Power iteration with two-sided bounds for hard-core bosons on a strip of four triangles

The bonds ⟨ij⟩ are 1–2, 1–3, 2–3, 2–4, 3–4, 3–5, 4–5, 4–6, 5–6. N bosons, at most one to a site, have H = Σ [V nᵢnⱼ − t(bᵢ†bⱼ + bⱼ†bᵢ)]. Enclose the lowest eigenvalue E₀ for
  (a) N = 2; t = 1; V = 2
  (b) N = 2; t = 1; V = 1
  (c) N = 2; t = 3; V = −1

Bounds are rounded outwards (lower ones down, upper ones up). Percentages come from the rounded numbers as printed.

(a) No off-diagonal element is positive, so by Perron–Frobenius some ground state is nonnegative and has every symmetry. Up to the site permutation (1 6)(2 5)(3 4), the amplitudes (with their weights) are ψ₁ on 110000 (2), ψ₂ on 101000 (2), ψ₃ on 100100 (2), ψ₄ on 100010 (2), ψ₅ on 100001 (1), ψ₆ on 011000 (2), ψ₇ on 010100 (2), ψ₈ on 010010 (1), ψ₉ on 001100 (1). The weight w counts the configurations that share an amplitude. H is symmetric for the squared norm Σ wψ², and ⟨H⟩ = Σ wψ(Hψ)/Σ wψ². On the amplitudes, H acts as
  (Hψ)₁ = 2ψ₁ − ψ₂ − ψ₃ − ψ₆
  (Hψ)₂ = −ψ₁ + 2ψ₂ − ψ₃ − ψ₄ − ψ₆
  (Hψ)₃ = −ψ₁ − ψ₂ − ψ₄ − ψ₅ − ψ₇ − ψ₉
  (Hψ)₄ = −ψ₂ − ψ₃ − ψ₅ − ψ₇ − ψ₈
  (Hψ)₅ = −2ψ₃ − 2ψ₄
  (Hψ)₆ = −ψ₁ − ψ₂ + 2ψ₆ − ψ₇ − ψ₈ − ψ₉
  (Hψ)₇ = −ψ₃ − ψ₄ − ψ₆ + 2ψ₇ − ψ₈ − ψ₉
  (Hψ)₈ = −2ψ₄ − 2ψ₆ − 2ψ₇
  (Hψ)₉ = −2ψ₃ − 2ψ₆ − 2ψ₇ + 2ψ₉

For any positive ψ, E₀ lies between the least and the greatest ratio Hψ/ψ (Collatz–Wielandt), taken entry by entry. A well-chosen constant minus H amplifies the ground state. Apply 2 − H repeatedly, removing common factors. Each row gives valid bounds, rounded outwards, with the first entry that sets each, and the best are kept:
ψ | Hψ | least ratio | greatest ratio
(1, 1, 1, 1, 1, 1, 1, 1, 1) | (−1, −2, −6, −5, −4, −3, −3, −6, −4) | −6.0000 (ψ₃) | −1.0000 (ψ₁)
(3, 4, 8, 7, 6, 5, 5, 8, 6) | (−11, −15, −31, −31, −30, −16, −24, −34, −24) | −5.0000 (ψ₅) | −3.2000 (ψ₆)
(17, 23, 47, 45, 42, 26, 34, 50, 36) | (−62, −89, −197, −196, −184, −108, −136, −210, −142) | −4.3810 (ψ₅) | −3.6470 (ψ₁)
(96, 135, 291, 286, 268, 160, 204, 310, 214) | (−394, −563, −1203, −1208, −1154, −639, −853, −1300, −882) | −4.3060 (ψ₅) | −3.9937 (ψ₆)
The last ψ has ⟨H⟩ = −3072304/735988 ≤ −4.1743.

Hence −4.3060 ≤ E₀ ≤ −4.1743, a gap of 3.2% of the trial energy's depth below the best unsymmetrized configuration (at 0). Numerically (uncertified) E₀ ≈ −4.1757, so the lower bound has 99% of the slack.

(b) Now
  (Hψ)₁ = ψ₁ − ψ₂ − ψ₃ − ψ₆
  (Hψ)₂ = −ψ₁ + ψ₂ − ψ₃ − ψ₄ − ψ₆
  (Hψ)₃ = −ψ₁ − ψ₂ − ψ₄ − ψ₅ − ψ₇ − ψ₉
  (Hψ)₄ = −ψ₂ − ψ₃ − ψ₅ − ψ₇ − ψ₈
  (Hψ)₅ = −2ψ₃ − 2ψ₄
  (Hψ)₆ = −ψ₁ − ψ₂ + ψ₆ − ψ₇ − ψ₈ − ψ₉
  (Hψ)₇ = −ψ₃ − ψ₄ − ψ₆ + ψ₇ − ψ₈ − ψ₉
  (Hψ)₈ = −2ψ₄ − 2ψ₆ − 2ψ₇
  (Hψ)₉ = −2ψ₃ − 2ψ₆ − 2ψ₇ + ψ₉

Apply 2 − H repeatedly:
ψ | Hψ | least ratio | greatest ratio
(1, 1, 1, 1, 1, 1, 1, 1, 1) | (−2, −3, −6, −5, −4, −4, −4, −6, −5) | −6.0000 (ψ₃) | −2.0000 (ψ₁)
(4, 5, 8, 7, 6, 6, 6, 8, 7) | (−15, −20, −35, −33, −30, −24, −30, −38, −33) | −5.0000 (ψ₅) | −3.7500 (ψ₁)
(23, 30, 51, 47, 42, 36, 42, 54, 47) | (−94, −127, −231, −219, −196, −160, −193, −250, −211) | −4.6667 (ψ₅) | −4.0869 (ψ₁)
(140, 187, 333, 313, 280, 232, 277, 358, 305) | (−612, −831, −1502, −1435, −1292, −1035, −1264, −1644, −1379) | −4.6143 (ψ₅) | −4.3714 (ψ₁)
The last ψ has ⟨H⟩ = −4932199/1087549 ≤ −4.5351.

Hence −4.6143 ≤ E₀ ≤ −4.5351, a gap of 1.7% of the trial energy's depth below the best unsymmetrized configuration (at 0). Numerically E₀ ≈ −4.5361, so the lower bound has 99% of the slack.

(c) Now
  (Hψ)₁ = −ψ₁ − 3ψ₂ − 3ψ₃ − 3ψ₆
  (Hψ)₂ = −3ψ₁ − ψ₂ − 3ψ₃ − 3ψ₄ − 3ψ₆
  (Hψ)₃ = −3ψ₁ − 3ψ₂ − 3ψ₄ − 3ψ₅ − 3ψ₇ − 3ψ₉
  (Hψ)₄ = −3ψ₂ − 3ψ₃ − 3ψ₅ − 3ψ₇ − 3ψ₈
  (Hψ)₅ = −6ψ₃ − 6ψ₄
  (Hψ)₆ = −3ψ₁ − 3ψ₂ − ψ₆ − 3ψ₇ − 3ψ₈ − 3ψ₉
  (Hψ)₇ = −3ψ₃ − 3ψ₄ − 3ψ₆ − ψ₇ − 3ψ₈ − 3ψ₉
  (Hψ)₈ = −6ψ₄ − 6ψ₆ − 6ψ₇
  (Hψ)₉ = −6ψ₃ − 6ψ₆ − 6ψ₇ − ψ₉

Apply 2 − H repeatedly:
ψ | Hψ | least ratio | greatest ratio
(1, 1, 1, 1, 1, 1, 1, 1, 1) | (−10, −13, −18, −15, −12, −16, −16, −18, −19) | −19.0000 (ψ₉) | −10.0000 (ψ₁)
(12, 15, 20, 17, 14, 18, 18, 20, 21) | (−171, −216, −291, −261, −222, −276, −306, −318, −357) | −17.0000 (ψ₇) | −14.2500 (ψ₁)
(195, 246, 331, 295, 250, 312, 342, 358, 399) | (−2862, −3645, −5181, −4581, −3756, −4932, −5427, −5694, −6309) | −15.9051 (ψ₈) | −14.6769 (ψ₁)
The last ψ has ⟨H⟩ = −21326511/1368735 ≤ −15.5811.

Hence −15.9051 ≤ E₀ ≤ −15.5811, a gap of 2.2% of the trial energy's depth below the best unsymmetrized configuration (at −1). Numerically E₀ ≈ −15.5947, so the lower bound has 96% of the slack.